³³S in the d5/2–s1/2–d3/2 shell model with a Gaussian force

³³S is modelled as eight protons and nine neutrons outside an inert ¹⁶O core, in the finite basis of the orbits 0d5/2, 1s1/2 and 0d3/2 at ε = 0, 0.9 and 5.1 MeV. They interact only through the force v exp(−r₁₂²/(0.6 b)²), for oscillator orbitals of length b, with v = −72, −48, −12 and 30 MeV in triplet-even, singlet-even, triplet-odd and singlet-odd states. Bound the ground-state energy E, the lowest of 13,029 levels.

Bounds are rounded outwards (lower ones down, upper ones up). Gaps come from the printed numbers, and each set of other percentages is rounded to sum to 100%, counting any unlisted rest.

Diagonal elements of the interaction V, in MeV:
d5/2–d5/2, J = 0…5: −1.70, −1.15, −0.51, −0.83, −0.26, −1.63
d5/2–s1/2, J = 2, 3: −0.44, −1.43 (T = 0) and −0.61, −0.09 (T = 1)
d5/2–d3/2, J = 1…4: −2.97, −1.36, −0.68, −1.63 (T = 0) and −0.15, −0.31, −0.06, −0.88 (T = 1)
s1/2–s1/2, J = 0, 1: −1.35, −2.02
s1/2–d3/2, J = 1, 2: −1.43, −0.77 (T = 0) and −0.09, −0.43 (T = 1)
d3/2–d3/2, J = 0…3: −1.19, −0.95, −0.30, −1.35
Between J = 0 pairs in d5/2, s1/2, d3/2, V ≈ [−1.70, −0.53, −1.26; −0.53, −1.35, −0.43; −1.26, −0.43, −1.19].

Average over all determinants of protons (d5/2)⁶ (s1/2)², neutrons (d5/2)⁶ (s1/2)² (d3/2)¹. Pair counts times means of the unrounded V, isospin 0 then 1, are 21·(−1.2960) + 45·(−0.4404) for d5/2–d5/2, 12·(−1.0198) + 36·(−0.3023) for d5/2–s1/2, 3·(−1.4672) + 9·(−0.4310) for d5/2–d3/2, 3·(−2.0197) + 3·(−1.3465) for s1/2–s1/2 and 1·(−1.0198) + 3·(−0.3023) for s1/2–d3/2. With Σε = 8.7, this centroid gives E ≤ −81.76.

H is the sum over 136 pairs of V + (ε₁ + ε₂)/16, whose lowest eigenvalues, with their (J, T), are at least −4.295 (1, 0), −2.810 (0, 1), −2.229 (3, 0) and −2.038 (2, 0). So E ≥ 136·(−4.295) ≥ −584.12. By Sasaki's bound one pair state holds at most (17 − 1)/2 = 8 pairs, so filling the multiplets gives E ≥ 24·(−4.295) + 24·(−2.810) + 56·(−2.229) + 32·(−2.038) ≥ −360.56.

Minimizing ⟨H⟩ over two-body density matrices that obey necessary conditions gives a lower bound. Coupled to good angular momentum, the matrix has 63 entries, with ⟨T²⟩ ≥ 3/4. D, Q and G require ⟨O†O⟩ ≥ 0 for O = aa, a†a† and a†a, and T1 and T2 require ⟨O†O + OO†⟩ ≥ 0 for a†a†a† and a†a†a, in blocks labelled by the rank and isospin of O. Where a row's optimum clearly violates a block not yet imposed, one is named.
conditions | blocks, largest size | E ≥ | gap | violated eigenvalue | time
D | 10, 5 | −441.46 | 7927% | G(1, 0): −11 | 40 ms
DQ | 20, 5 | −122.60 | 873% | G(1, 0): −2.0 | 60 ms
DG | 22, 8 | −86.51 | 75% | Q(0, 1): −0.12 | 90 ms
DQG | 32, 8 | −85.30 | 48% | T2(3/2, 1/2): −0.081 | 0.1 s
+T1 | 45, 22 | −85.20 | 46% | T2(3/2, 1/2): −0.043 | 0.2 s
+T2 | 60, 66 | −84.50 | 30% | – | 1 s
From above, Hartree–Fock (0.1 s) gives −81.80 and diagonalization (13,029 states, 2 s) gives −83.14. So −84.50 ≤ E ≤ −83.14 MeV, with the lower bound from the +T2 row, whose own certificate isn't printed. Gaps to that upper bound are shares of 4.52 MeV, the depth of V's lowest eigenvalue.

In the trial state, the DQG certificate's squares make up its gap of 2.16 MeV (G 83%, Q 15%, D 2%). Of its 12 G blocks, these matter most. Listed, from unrounded values, are the lowest eigenvalue at the DQ optimum, the MeV lost if the block is dropped, its squares' value in the trial state, and the main transitions in its leading square.
block | eigenvalue | loss | value | transitions
(1, 0) | −1.96 | 3.1 | 0.44 | 79% d5/2→d5/2, 15% d3/2→d3/2
(1, 1) | −0.40 | 1.8 | 0.63 | 57% d3/2→d5/2, 22% d5/2→d5/2, 12% s1/2→s1/2
(2, 0) | −1.21 | 0.89 | 0.17 | 56% d3/2→s1/2, 30% d3/2→d5/2, 4% s1/2→d3/2
(3, 0) | −1.76 | 0.79 | 0.32 | 50% d5/2→d5/2, 36% d3/2→d5/2, 13% d3/2→d3/2
(2, 1) | −0.30 | 0.14 | 0.13 | 33% d3/2→d5/2, 23% s1/2→d5/2, 22% d3/2→s1/2
(4, 0) | −0.61 | 0.044 | 0.06 | 90% d3/2→d5/2, 8% d5/2→d3/2
(0, 1) | −0.08 | 0.024 | 0.03 | 94% d5/2→d5/2

The orbits' occupations (uncertified), and the number of pairs in the fullest J = 0 isotriplet, with I the total spin:
optimum | d5/2 | s1/2 | d3/2 | pairs | ⟨I²⟩
DQ | 9.56 | 3.27 | 4.18 | 14.31 | −166.4
DQG | 11.32 | 3.69 | 1.99 | 3.12 | 0.007
+T1 | 11.30 | 3.72 | 1.99 | 3.16 | 0.02
+T2 | 11.42 | 3.81 | 1.77 | 3.11 | 0.5
Hartree–Fock | 11.99 | 3.99 | 1.01 | 3.00 | 3.8
diagonalization | 11.71 | 3.93 | 1.36 | 3.02 | 3.8
The +T2 optimum is still no state, as an odd number of nucleons has ⟨I²⟩ ≥ 3/4.

The lowest level of each of these spins, with the same H, has these two lower bounds and upper bound:
I | DQG | +T2 | E ≤
1/2 | −85.24 | −84.50 | −80.08
3/2 | −85.00 | −84.25 | −83.14
5/2 | −84.56 | −83.72 | −80.01
7/2 | −83.92 | −82.91 | −79.44
9/2 | −83.08 | −81.85 | −79.66
11/2 | −82.02 | −80.54 | −78.11
13/2 | −80.74 | −78.95 | −75.23
These figures can't order I = 1/2 or 5/2 against I = 3/2. Above the I = 3/2 level, I = 9/2 lies at 1.29 to 4.59, I = 7/2 lies at 0.23 to 4.81 and I = 11/2 lies at 2.60 to 6.14 MeV, and I = 13/2 lies above it too.